A two-dimensional donor in a lens-shaped cavity and an electric field

Hard parabolas keep an electron to r + z < 2 and r − z < 4, with H = −½∇² − 1/r + 0.2z, in effective atomic units. Enclose E, the lowest level that is odd in y, in the continuum (y, z) plane.

Bounds are rounded outwards (lower ones down, upper ones up), as are the least and greatest ratios before they are added. Gaps come from the printed numbers.

The cavity runs from z = −2 to 1, so the free atom gives E ≥ −2/9 − 0.4.

With ξ = r + z, η = r − z and ψ = y f(ξ)g(η), r(H − ε)ψ/ψ = α(ξ) + β(η) − 1, where
  αf = −ξf″ − 1.5f′ + (0.05ξ² − ½εξ)f,
  βg = −ηg″ − 1.5g′ + (−0.05η² − ½εη)g.
For positive f and g that vanish at the wall, min α + min β ≥ 1 proves E ≥ ε, and max α + max β ≤ 1 proves E ≤ ε, since (H − ε)ψ/ψ then has one sign (Barta). Put ξ = 2t in f and η = 4t in g, with derivatives in t from now on. When a quotient's numerator and denominator are expanded in t^j(1 − t)^(n − j), it is a weighted mean of the ratios of their coefficients.

At ε = 0.78:
  αf = −½t f″ − 0.75f′ − (0.78t − 0.2t²)f, and a finite α needs f″(1) = −(3/2)f′(1),
  f = (1 − t)(21 − 8t − 2t² + t³) = 21 − 29t + 6t² + 3t³ − t⁴,
  α = (21.75 − 9.63t + 1.44t² − 0.04t³ − 1.18t⁴ + 0.2t⁵)/(21 − 8t − 2t² + t³),
  with ratios 21.75/21 ≈ 1.0357, 99.12/97 ≈ 1.0219, 180.42/176 ≈ 1.0251, 164/157 ≈ 1.0446, 73.29/69 ≈ 1.0622, 12.54/12 ≈ 1.0450.
  βg = −0.25t g″ − 0.375g′ − (1.56t + 0.8t²)g, and a finite β needs g″(1) = −(3/2)g′(1),
  g = (1 − t)(13 + 13t − 3t² − 6t³ − 4t⁴ + 3t⁵) = 13 − 16t² − 3t³ + 2t⁴ + 7t⁵ − 3t⁶,
  β = (−0.28t − 2.805t² + 13.155t³ − 17.49t⁴ + 11.04t⁵ − 1.48t⁶ − 2.4t⁷)/(13 + 13t − 3t² − 6t³ − 4t⁴ + 3t⁵),
  with ratios 0/13 ≈ 0.0000, −0.28/104 ≈ −0.0027, −4.485/348 ≈ −0.0129, −5.07/629 ≈ −0.0081, 1.48/657 ≈ 0.0023, 5.25/393 ≈ 0.0134, 5.045/124 ≈ 0.0407, −0.26/16 ≈ −0.0163.
Since 1.021 − 0.017 > 1, E ≥ 0.78.

At ε = 0.84:
  αf = −½t f″ − 0.75f′ − (0.84t − 0.2t²)f,
  f = (1 − t)(14 − 5t − 2t² + t³) = 14 − 19t + 3t² + 3t³ − t⁴,
  α = (14.25 − 5.01t − 2t² + 0.68t³ − 1.24t⁴ + 0.2t⁵)/(14 − 5t − 2t² + t³),
  with ratios 14.25/14 ≈ 1.0179, 66.24/65 ≈ 1.0191, 120.46/118 ≈ 1.0208, 107.12/105 ≈ 1.0202, 45.33/46 ≈ 0.9854, 6.88/8 ≈ 0.8600.
  βg = −0.25t g″ − 0.375g′ − (1.68t + 0.8t²)g,
  g = (1 − t)(22 + 24t − 5t² − 13t³ − 4t⁴ + 4t⁵) = 22 + 2t − 29t² − 8t³ + 9t⁴ + 8t⁵ − 4t⁶,
  β = (−0.75 − 1.46t − 1.42t² + 5.2t³ − 13.16t⁴ + 17.12t⁵ − 3.52t⁶ − 3.2t⁷)/(22 + 24t − 5t² − 13t³ − 4t⁴ + 4t⁵),
  with ratios −0.75/22 ≈ −0.0341, −6.71/178 ≈ −0.0377, −25.93/601 ≈ −0.0431, −50.05/1092 ≈ −0.0458, −62.01/1144 ≈ −0.0542, −43.01/686 ≈ −0.0627, −9.07/217 ≈ −0.0418, −1.19/28 ≈ −0.0425.
Since 1.021 − 0.034 < 1, E ≤ 0.84.

Polynomials fitted to flatten α and β do better, and are checked exactly. Numerical solutions guide the fits and each ε. The ranges are taken at ε ≈ E, and gaps are relative to the rise 1.03 above the free level. Degree 2 gave no enclosure.
degree | range of α | range of β | lower | upper | relative gap | seconds
3 | 0.14 | 0.21 | 0.60 | 1.03 | 0.42 | 0.2
4 | 0.014 | 0.16 | 0.72 | 0.91 | 0.18 | 0.1
6 | 1.0e-4 | 0.0021 | 0.8093 | 0.8115 | 0.0021 | 0.08
8 | 2.8e-7 | 1.8e-5 | 0.810384 | 0.810403 | 1.8e-5 | 0.2
11 | 3.6e-11 | 1.7e-8 | 0.810393363 | 0.810393381 | 1.7e-8 | 0.2
α and β approach the separation constants 1.023 and −0.023 (uncertified).

Varying the coefficient of z:
coefficient of z | lower | upper
−0.2 | 1.02056 | 1.02057
0 | 0.91907 | 0.91908
0.2 | 0.81039 | 0.81040
0.4 | 0.69458 | 0.69459
E is concave in that coefficient, so at 0.2 the chords give −0.580 ≤ ⟨z⟩ ≤ −0.543.